Cluster expansion of a lattice gas on the Cairo pentagonal lattice: how to share the energy among clusters

The infinite Cairo pentagonal lattice has sites (0,0), (4,4) of type A and (1,−3), (−3,−1), (3,1), (−1,3) of type B, repeated with periods (8,0) and (0,8), with metric R² = x² + y². Each site has an occupation n = 0 or 1, and H = Σ V nᵢnⱼ + Σ W nᵢnⱼnₖ − Σ μ nᵢ, counting each pair once, with couplings labelled by symmetry class. W acts on every image of the right triangle (0,0), (3,1), (−1,3) (4/3 per site).

class | R² | example | pairs per site
1 | 8 | (5,−1) to (3,1), B–B | 1/3
2 | 10 | (0,0) to (3,1), A–B | 4/3

Bound the ground-state energy per site, E₀, for (V₁, V₂, W, μ) = (10, 4, 5, 21), (6, 1, 1, 5) and (3, 2, −1, 2).

With spatial averages θ = ⟨n⟩, P = ⟨nᵢnⱼ⟩ and T = ⟨nᵢnⱼnₖ⟩, the energy per site is E = (1/3)V₁P₁ + (4/3)V₂P₂ + (4/3)WT − (1/3)μθ_A − (2/3)μθ_B. If a cluster's energy ε averages to E over its symmetry images, then E₀ ≥ min ε. Equal shares divide each coefficient by the number of such terms in the cluster. Optimized shares, from a linear program, move weight between terms that are congruent under the lattice's symmetries. Consistent marginals also allow differences of congruent products that are not in H, which average to zero too. Every bound is checked exactly on all states. The clusters need not be nested, and a site's letter also stands for its value.

sites | cluster | terms in θ_A, θ_B, P₁, P₂, T | states up to symmetry
5 | a (0,0), b (3,1), c (−1,3), d (4,4), e (1,5) | 2, 3, 1, 4, 2 | 20
8 | a (4,−4), b (1,−3), c (5,−1), d (0,0), e (8,0), f (3,1), g (7,3), k (4,4) | 4, 4, 1, 8, 4 | 84
9 | a (1,−3), b (−3,−1), c (0,0), d (3,1), e (−1,3), f (7,3), g (4,4), k (1,5), l (5,7) | 2, 7, 1, 8, 8 | 272
12 | a (7,−5), b (4,−4), c (1,−3), d (9,−3), e (5,−1), f (0,0), g (8,0), k (3,1), l (−1,3), m (7,3), o (4,4), p (1,5) | 4, 8, 3, 12, 8 | 1104

The 5-site cluster can be checked by hand. The table below lists its states up to symmetry, with their sums of the terms in θ_A, θ_B, P₁, P₂, T, and their energies.
For (10, 4, 5, 21), equal shares for (θ_A, θ_B, P₁, P₂, T) are (−7/2, −14/3, 10/3, 4/3, 10/3), which gives ε₁ ≥ −23/2. Adding −(7/18)(ac + de) + (7/18)(ab + bd), which averages to 0, gives ε₁′ ≥ −100/9.
For (6, 1, 1, 5), equal shares are (−5/6, −10/9, 2, 1/3, 2/3), which gives ε₂ ≥ −49/18. Adding −(5/36)(ac + de) + (5/36)(ab + bd), which averages to 0, gives ε₂′ ≥ −31/12.
For (3, 2, −1, 2), equal shares are (−1/3, −4/9, 1, 2/3, −2/3), which gives ε₃ ≥ −8/9. Adding −(1/18)(c + e) + (1/9)b, which averages to 0, gives ε₃′ ≥ −5/6.

abcde | sums of its terms | 6ε₁ | 18ε₁′ | 18ε₂ | 36ε₂′ | 9ε₃ | 6ε₃′
00000 | 0, 0, 0, 0, 0 | 0 | 0 | 0 | 0 | 0 | 0
00001 | 0, 1, 0, 0, 0 | −28 | −84 | −20 | −40 | −4 | −3
00010 | 1, 0, 0, 0, 0 | −21 | −63 | −15 | −30 | −3 | −2
00011 | 1, 1, 0, 1, 0 | −41 | −130 | −29 | −63 | −1 | −1
00101 | 0, 2, 1, 0, 0 | −36 | −108 | −4 | −8 | 1 | 0
00110 | 1, 1, 0, 0, 0 | −49 | −147 | −35 | −70 | −7 | −5
00111 | 1, 2, 1, 1, 0 | −49 | −154 | −13 | −31 | 4 | 2
01000 | 0, 1, 0, 0, 0 | −28 | −84 | −20 | −40 | −4 | −2
01001 | 0, 2, 0, 0, 0 | −56 | −168 | −40 | −80 | −8 | −5
01010 | 1, 1, 0, 1, 0 | −41 | −116 | −29 | −53 | −1 | 0
01011 | 1, 2, 0, 2, 1 | −41 | −123 | −31 | −62 | −5 | −3
01101 | 0, 3, 1, 0, 0 | −64 | −192 | −24 | −48 | −3 | −2
01110 | 1, 2, 0, 1, 0 | −69 | −200 | −49 | −93 | −5 | −3
01111 | 1, 3, 1, 2, 1 | −49 | −147 | −15 | −30 | 0 | 0
10010 | 2, 0, 0, 0, 0 | −42 | −126 | −30 | −60 | −6 | −4
10011 | 2, 1, 0, 1, 0 | −62 | −193 | −44 | −93 | −4 | −3
10111 | 2, 2, 1, 2, 0 | −62 | −200 | −22 | −54 | 7 | 4
11010 | 2, 1, 0, 2, 0 | −54 | −148 | −38 | −66 | 2 | 2
11011 | 2, 2, 0, 3, 1 | −54 | −155 | −40 | −75 | −2 | −1
11111 | 2, 3, 1, 4, 2 | −34 | −102 | −6 | −12 | 3 | 2

For (10, 4, 5, 21), take vacancies only where x − y ≡ 0, 6, 10 mod 16 (12-site cell). Its moments (θ_A, θ_B, P₁, P₂, T) are (1/2, 3/4, 1/2, 1/4, 0), so E₀ ≤ −11. The table gives a lowest state of each cluster under equal shares, and its lower bounds. Gaps, in brackets, are relative to the ordering energy (a uniformly random configuration’s energy minus this one’s), −15/2 + 11 = 7/2. An entry “same” repeats the bound to its left.

sites | lowest state | equal | optimized | marginals
5 | 01110 | −23/2 (14%) | −100/9 (3.2%) | same
8 | 01110011 | −38/3 (48%) | −100/9 (3.2%) | −11
9 | 011101011 | −73/6 (33%) | −100/9 (3.2%) | same
12 | 101111001111 | −47/4 (21%) | −11 | same

So E₀ = −11. On 5 sites equal shares pick 01110, which, averaged over the cluster's symmetries, gives ⟨ab⟩ = 1/2 but ⟨ac⟩ = 0, although these are congruent. On 8 sites optimized shares still allow 01110011 (2/3) and 10111101 (1/3), which give ⟨ae⟩ = 2/3 but ⟨ad⟩ = 1/3.

For (6, 1, 1, 5), take vacancies only at (1,−3), (5,−1), (−5,1), (−1,3), (4,4), with periods (8,8), (8,−8) (12-site cell). Its moments are (3/4, 1/2, 0, 1/4, 0), so E₀ ≤ −31/12. Gaps, in brackets, are relative to the ordering energy, −3/2 + 31/12 = 13/12. Consistent marginals gain nothing over optimized shares on these clusters.

sites | lowest state | equal | optimized
5 | 01110 | −49/18 (13%) | −31/12
8 | 01110011 | −3 (38%) | −31/12
9 | 011101011 | −121/42 (27%) | −31/12
12 | 011101100111 | −8/3 (7.7%) | −31/12

So E₀ = −31/12.

For (3, 2, −1, 2), take particles only at (5,−1), (0,0), (−5,1), (7,3), (1,5), with periods (8,8), (8,−8) (12-site cell). Its moments are (1/4, 1/2, 0, 0, 0), so E₀ ≤ −5/6. Gaps, in brackets, are relative to the ordering energy, −1/4 + 5/6 = 7/12. Consistent marginals gain nothing over optimized shares on these clusters.

sites | lowest state | equal | optimized
5 | 01001 | −8/9 (9.5%) | −5/6
8 | 01000110 | −1 (29%) | −5/6
9 | 110101011 | −8/7 (53%) | −5/6
12 | 000111000101 | −5/6 | same

So E₀ = −5/6. On 5 sites equal shares pick 01001, which gives ⟨b⟩ = 1 but ⟨c⟩ = 1/2.

The linear programs for the two largest clusters took 0.1 s on 9 sites and 0.4 s on 12 sites.